Blume–Capel model on the maple-leaf lattice, with J₁, J₁′, J₁″, J₂′, h and D

The infinite maple-leaf lattice consists of the integer points (x, y) with x + 3y not divisible by 7, with metric R² = x² + xy + y². Each site has a spin S = 0 or ±1, and H = Σ J SᵢSⱼ + Σ D Sᵢ² − Σ h Sᵢ, counting each pair once, with couplings labelled by symmetry class.

class | R² | example | pairs per site
1 | 1 | (1,0) to (2,0) | 1
1′ | 1 | (1,0) to (0,1) | 1
1″ | 1 | (0,1) to (1,1) | 1/2
2′ | 3 | (2,0) to (0,1) | 1

Bound the ground-state energy per site, E₀, for (J₁, J₁′, J₁″, J₂′, h, D) = (20, −6, −18, 1, 7, 17), (5, −1, 4, −1, 1, 2), (6, −2, 4, −2, 4, 1) and (6, 2, 3, 2, 13, 1).

With spatial averages M = ⟨S⟩, Q = ⟨S²⟩ and C = ⟨SᵢSⱼ⟩, the energy per site is E = J₁C₁ + J₁′C₁′ + (1/2)J₁″C₁″ + J₂′C₂′ − hM + DQ. An inequality that holds in every state of a small cluster can be averaged over all the cluster's symmetry images. That makes it a linear constraint on these moments in any configuration, periodic or not. Below, a, b, c, … are the values on a cluster's sites, in order, and brackets give the classes of their pairs. Each step adds a constraint that the last optimum violates, and minimizes E again. The steps were picked from a wider search, with the final certificate known.

For (20, −6, −18, 1, 7, 17), E = −7M + 17Q + 20C₁ − 6C₁′ − 9C₁″ + C₂′. Term by term, E ≥ −43 at the moments (M, Q, C₁, C₁′, C₁″, C₂′) = (1, 0, −1, 1, 1, −1).
On the site a (1,0), the integer N = a has ⟨N⟩ = M and ⟨N²⟩ = Q, so N(N−1) ≥ 0 gives L₁ = −M + Q ≥ 0. It was −1 at the last optimum; now linear programming gives E ≥ −36 at (0, 0, −1, 1, 1, −1).
On (1,0), (2,0) [in class 1], (a+b)(a+b−1) ≥ 0 gives L₂ = −M + Q + C₁ ≥ 0. It was −1; now E ≥ −29 at (−1, 0, −1, 1, 1, −1).
On the sites of L₂, (a+b)(a+b+1) ≥ 0 gives L₃ = M + Q + C₁ ≥ 0. It was −2; now E ≥ −19 at (0, 1, −1, 1, 1, −1).
On the equilateral triangle a (1,0), b (0,1), c (1,1) [ac in class 1; ab in 1′; bc in 1″], (a−b+c)(a−b+c−1) ≥ 0 gives L₄ = −M + 3Q + 2C₁ − 2C₁′ − 2C₁″ ≥ 0. It was −3; now E ≥ −10 at (0, 1, −1, −1/2, 1, −1).
On (1,0), (2,0), (1,1) [all pairs in class 1], (a+b+c)(a+b+c−1) ≥ 0 gives L₅ = −M + Q + 2C₁ ≥ 0. It was −1; now E ≥ −4 at (0, 0, 0, −1, 1, −1).
On (2,0), (0,1) [in class 2′], (a+b)(a+b+1) ≥ 0 gives L₆ = M + Q + C₂′ ≥ 0. It was −1; now E ≥ −11/3 at (−1/3, 1, −2/3, 0, 1, −2/3).
On the sites of L₄, b² + c² − ab + ac − 2bc ≥ 0 in all 3³ states, so L₇ = 2Q + C₁ − C₁′ − 2C₁″ ≥ 0. It was −2/3; now E ≥ −5/3 at (−1/3, 1, −2/3, 2/3, 1/3, −2/3).
On the sites of L₅, ab + ac + bc ≥ −1 in all 3³ states, so L₈ = 1 + 3C₁ ≥ 0. It was −1; now E ≥ −7/6 at (1/6, 5/6, −1/3, 1/3, 1/2, −1).
On the sites of L₆, (a+b)(a+b−1) ≥ 0 gives L₉ = −M + Q + C₂′ ≥ 0. It was −1/3; now E ≥ −1 at (0, 2/3, −1/3, 1/3, 1/3, −2/3).
The certificate is E + 1 = (3/2)L₄ + (11/2)L₅ + (1/2)L₆ + 3L₇ + L₈ + (1/2)L₉, in which no term is negative. From above, a search of periodic cells suggests S = −1 where x − 4y ≡ 1, 4, 5, 16, 17, 20 mod 21; S = +1 for 2, 8, 10, 11, 13, 19; otherwise S = 0 (18-site cell). Per cell SᵢSⱼ sums to −6 over 18, 6 over 18, 3 over 9 and −12 over 18 pairs, which matches the optimum, so E₀ = −1.
Relative to the ordering energy (a uniformly random configuration’s energy minus this one’s), 34/3 + 1 = 37/3, the gap went 341%, 284%, 227%, 146%, 73%, 24%, 22%, 5.4%, 1.4%, 0, and dropping one constraint reopens it to 8.1% (L₄), 15% (L₅), 1.4% (L₆), 19% (L₇), 5.4% (L₈) or 1.4% (L₉). The simpler choice of S = 0 where 2x − y ≡ 1, 6 mod 14; S = −1 for 3, 4, 9, 12; otherwise S = +1 (12-site cell) has moments (1/6, 5/6, −1/3, 0, 2/3, −2/3), so the certificate's nonzero terms are L₄ = 1/3 and L₆ = 1/3, and it lies (3/2)·(1/3) + (1/2)·(1/3) = 2/3 above the lower bound.

For (5, −1, 4, −1, 1, 2), E = −M + 2Q + 5C₁ − C₁′ + 2C₁″ − C₂′. With L₁ to L₉, E ≥ −9/2 at (−1/6, 1/2, −1/3, 1, −1, 1).
On (0,1), (1,1) [in class 1″], (a+b)(a+b−1) ≥ 0 gives L₁₀ = −M + Q + C₁″ ≥ 0. It was −1/3; now E ≥ −4 at (−1/3, 2/3, −1/3, 1, −1, 1).
On the sites of L₁₀, (a+b)(a+b+1) ≥ 0 gives L₁₁ = M + Q + C₁″ ≥ 0. It was −2/3; now E ≥ −11/3 at (0, 2/3, −1/3, 1, −2/3, 1).
On (1,0), (2,0), (0,1) [ab in 1; ac in 1′; bc in 2′], (a+b−c)(a+b−c−1) ≥ 0 gives L₁₂ = −M + 3Q + 2C₁ − 2C₁′ − 2C₂′ ≥ 0. It was −8/3; now E ≥ −17/6 at (0, 1, −1/3, 1, −1, 1/6).
On the sites of L₁₂, ab − ac − bc ≥ −1 in all 3³ states, so L₁₃ = 1 + C₁ − C₁′ − C₂′ ≥ 0. It was −1/2; now E ≥ −7/3 at (0, 2/3, −1/3, 1, −2/3, −1/3).
The certificate is E + 7/3 = (4/3)L₈ + (3/2)L₁₀ + (1/2)L₁₁ + L₁₃. Take S = −1 where 2x − y ≡ 4, 6 mod 7; S = +1 for 1, 3; otherwise S = 0 (6-site cell). Per cell SᵢSⱼ sums to −2 over 6, 2 over 6, −2 over 3 and 2 over 6 pairs, and the moments are (0, 2/3, −1/3, 1/3, −2/3, 1/3), so E₀ = −7/3.
Relative to the ordering energy, 4/3 + 7/3 = 11/3, the gap went 59%, 45%, 36%, 14%, 0, and dropping one constraint reopens it to 18% (L₈), 14% (L₁₀), 9.1% (L₁₁) or 14% (L₁₃).

For (6, −2, 4, −2, 4, 1), E = −4M + Q + 6C₁ − 2C₁′ + 2C₁″ − 2C₂′. With L₁ to L₁₃, E ≥ −5 at (1, 1, 0, 1, 0, 0).
On the sites of L₁₀, −a − b + ab ≥ −1 in all 3² states, so L₁₄ = 1 − 2M + C₁″ ≥ 0. It was −1; now E ≥ −9/2 at (1/6, 5/6, −1/3, 1, −2/3, −1/3).
The certificate is E + 9/2 = (1/2)L₅ + L₈ + (1/2)L₁₀ + 2L₁₃ + (3/2)L₁₄. Take S = 0 where 2x − y ≡ 5 mod 7; S = −1 for 4, 6; otherwise S = +1 (6-site cell). Per cell SᵢSⱼ sums to −2 over 6, 2 over 6, −2 over 3 and 2 over 6 pairs, and the moments are (1/6, 5/6, −1/3, 1/3, −2/3, 1/3), so E₀ = −9/2.
Relative to the ordering energy, 2/3 + 9/2 = 31/6, the gap went 9.7%, 0, and dropping one constraint reopens it to 1.6% (L₅), 9.7% (L₈), 1.6% (L₁₀), 16% (L₁₃) or 9.7% (L₁₄).

For (6, 2, 3, 2, 13, 1), E = −13M + Q + 6C₁ + 2C₁′ + (3/2)C₁″ + 2C₂′. With L₁ to L₁₄, E ≥ −25/2 at (1, 1, 0, −1, 1, 0).
On the sites of L₂, −a − b + ab ≥ −1 in all 3² states, so L₁₅ = 1 − 2M + C₁ ≥ 0. It was −1; now E ≥ −55/6 at (1/3, 1, −1/3, −1, −1/3, −2/3).
On the sites of L₆, −a − b + ab ≥ −1 in all 3² states, so L₁₆ = 1 − 2M + C₂′ ≥ 0. It was −1/3; now E ≥ −17/2 at (1/3, 1, −1/3, −1, −1/3, −1/3).
On the rhombus a (1,0), b (2,0), c (0,1), d (1,1) [ab, ad, bd in 1; ac in 1′; cd in 1″; bc in 2′], N = a+b+c+d has ⟨N⟩ = 4M and ⟨N²⟩ = 4Q + 6C₁ + 2C₁′ + 2C₁″ + 2C₂′, so (N−1)(N−2) ≥ 0 gives L₁₇ = 1 − 6M + 2Q + 3C₁ + C₁′ + C₁″ + C₂′ ≥ 0. It was −5/3; now E ≥ −6 at (3/4, 1, 1/2, −1, 1/2, 1/2).
On (1,0), (0,1) [in class 1′], −a − b + ab ≥ −1 in all 3² states, so L₁₈ = 1 − 2M + C₁′ ≥ 0. It was −3/2; now E ≥ −17/3 at (1/3, 1, −1/3, −1/3, 2/3, −1/3).
On the rhombus a (1,0), b (2,0), c (0,1), d (1,1), add these lines, whose means follow the arrows:
  −(a + b + c + d) → −4M
  ab + ad + bd → 3C₁
  ac → C₁′
  cd → C₁″
  bc → C₂′
Over 3⁴ states the least sum is −2, so L₁₉ = 2 − 4M + 3C₁ + C₁′ + C₁″ + C₂′ ≥ 0. It was −1/3; now E ≥ −11/2 at (1/2, 1, 0, 0, 0, 0).
The certificate is E + 11/2 = (1/8)L₁₄ + (15/8)L₁₅ + (5/8)L₁₆ + (1/2)L₁₇ + (5/8)L₁₈ + (7/8)L₁₉. Take S = −1 at (0,−1), (2,−1), (0,1), (2,1), (0,3), (0,5); otherwise S = +1, with periods (6,−2), (2,4) (24-site cell). Per cell SᵢSⱼ sums to 0 over 24, 0 over 24, 0 over 12 and 0 over 24 pairs, which matches the optimum, so E₀ = −11/2.
Relative to the ordering energy, 2/3 + 11/2 = 37/6, the gap went 114%, 59%, 49%, 8.1%, 2.7%, 0, and dropping one constraint reopens it to 8.8% (L₁₅), 4.1% (L₁₆), 8.1% (L₁₇), 8.1% (L₁₈) or 2.7% (L₁₉). Dropping just L₁₄ costs nothing. For general couplings the multipliers are (3J₁″ + h − 2J₁ − 2J₁′ − 2J₂′ − D)/8 on L₁₄, (2J₁ − 6J₁′ − 3J₁″ − 6J₂′ + 3h − 3D)/8 on L₁₅, (6J₂′ + h − 2J₁ − 2J₁′ − J₁″ − D)/8 on L₁₆, D/2 on L₁₇, (6J₁′ + h − 2J₁ − J₁″ − 2J₂′ − D)/8 on L₁₈ and (2J₁ + 2J₁′ + J₁″ + 2J₂′ − h − 3D)/8 on L₁₉. Varying D alone, the proof holds for 0 ≤ D ≤ 2.

The searches whose results were kept took 0.3 s.